Lower bounds from smaller clusters, for charges (−1, −2, −3, +6) of masses (5, 5, 5, 1) in a plane

Four point charges move in a continuous plane, with H = Σ pᵢ²/2mᵢ + Σᵢ<ⱼ qᵢqⱼ/rᵢⱼ and ħ = 1. Particles 1 to 4 have charges −1, −2, −3, +6 and masses 5, 5, 5, 1. E is the bottom of the spectrum, at zero total momentum. Labels such as 14 name groups of particles. Bound E by splitting H.

Bounds are rounded outwards (lower ones down, upper ones up). Gaps, and percentages of them, come from the printed numbers.

If H is split into pieces, E is at least the sum of their ground energies. An attraction −g/r with kinetic energy νk²/2, where the momentum k is conjugate to the separation, has the ground energy −2g²/ν. An isolated pair has ν = 1/mᵢ + 1/mⱼ:
attracting pairs | g | ν | energy alone
14 | 6 | 1.2 | −60
24 | 12 | 1.2 | −240
34 | 18 | 1.2 | −540

Drop the repulsions (12, 13, 23) and divide each particle's kinetic energy equally among its attractions. Rounded down, the pairs get ν₁₄ = ν₂₄ = ν₃₄ = 8/15, so E ≥ −2[36/(8/15) + 144/(8/15) + 324/(8/15)] = −1890.0. Better, particle 4 gives 0.07 to 14, 0.33 to 24 and 0.6 to 34. Then ν₁₄ = 0.27; ν₂₄ = 0.53; ν₃₄ = 0.8, and E ≥ −2[36/0.27 + 144/0.53 + 324/0.8] ≥ −1620.1.

At zero total momentum p₁ can be eliminated, and any combination Σcₙpₙ with cⱼ − cᵢ = 1 (and c₁ = 0) is conjugate to the separation of i and j. A semidefinite program picks
k₁₄ = 0.685p₂ + 0.725p₃ + p₄, ν₁₄ = 0.518
k₂₄ = −0.443p₂ + 0.113p₃ + 0.557p₄, ν₂₄ = 0.779
k₃₄ = 0.056p₂ − 0.341p₃ + 0.659p₄, ν₃₄ = 1.003
To three decimals, Σνk² is 0.399p₂² + 0.399p₃² + 1.195p₄² + 0.398p₂·p₃ + 0.399p₂·p₄ + 0.398p₃·p₄, and twice the kinetic energy is 0.4p₂² + 0.4p₃² + 1.2p₄² + 0.4p₂·p₃ + 0.4p₂·p₄ + 0.4p₃·p₄. Unrounded, the latter minus the former is positive semidefinite. So E ≥ −2[36/0.518 + 144/0.779 + 324/1.003] ≥ −1154.8.

A triple can also keep part of a repulsion. Each takes a positive part of the kinetic form, which fixes its three ν (rounded here, with their shares of the isolated values; the rest of each is spent in triples that lack that pair). Its energy is at least inf (hφ)/φ for its Hamiltonian h and any φ > 0 (Barta). Here log φ is a polynomial of 255 terms in compactified distances, and Bernstein expansions verify the infimum. With optimized shares:
124: potential −2.34/r₁₄ − 1.8/r₂₄ + 2/r₁₂, with ν₁₄ = 0.2732 (23%), ν₂₄ = 0.1588 (13%), ν₁₂ = 0.0856 (21%). Its pair 24 alone would have −40.81, and the triple is above −50.21, by a smaller φ of 107 terms.
134: potential −3.66/r₁₄ − 3.6/r₃₄ + 3/r₁₃, with ν₁₄ = 0.4039 (34%), ν₃₄ = 0.2311 (19%), ν₁₃ = 0.1264 (32%). Its pair 34 alone would have −112.2, and the triple is above −124.42.
234: potential −10.2/r₂₄ − 14.4/r₃₄ + 6/r₂₃, with ν₂₄ = 0.9744 (81%), ν₃₄ = 0.9563 (80%), ν₂₃ = 0.2643 (66%). Its pair 34 alone would have −433.7, and the triple is above −547.23.
So E ≥ −50.21 − 124.42 − 547.23 ≥ −721.9.

From above, 200 correlated Gaussians give E ≤ −696.3, in ball arithmetic. Relative to that energy:
pieces | E ≥ | gap | seconds
pairs, equal shares | −1890.0 | 171% | –
pairs, tuned shares | −1620.1 | 133% | –
pairs, mixed momenta | −1154.8 | 66% | 0.03
triples | −721.9 | 3.7% | 180
Thus −721.9 ≤ E ≤ −696.3, from the row for triples. Triples close 94% of the gap that pairs leave.

The rest is uncertified. The triples' own trial energies add up to −713.9, so up to about 31% of their gap comes from bounding them, and the rest from the splitting. With the repulsions dropped, the best triples would give about −1100. In the Gaussian state the repulsion is 26.2 (12), 42.6 (13) and 183 (23), or 55% of the pairs' gap of 458.5. Each triple's mean in that state exceeds its bound. The last column is the loss, relative to |E|, of the best splitting without that triple and its copies.
triple | mean | excess, over all copies | loss without it
124 | −41.14 | 9.07 | 4.9%
134 | −115.21 | 9.21 | 11%
234 | −539.97 | 7.26 | 39%

The relaxations' optimal ⟨1/r⟩, beside the Gaussian state's:
pairs | coupling | pairs' optimum | triples' optimum | Gaussians
12 | +2 | dropped | 13 | 13.1
13 | +3 | dropped | 17 | 14.2
14 | −6 | 46.3 | 23 | 15.4
23 | +6 | dropped | 29 | 30.5
24 | −12 | 61.6 | 39 | 39.4
34 | −18 | 71.8 | 60 | 60.0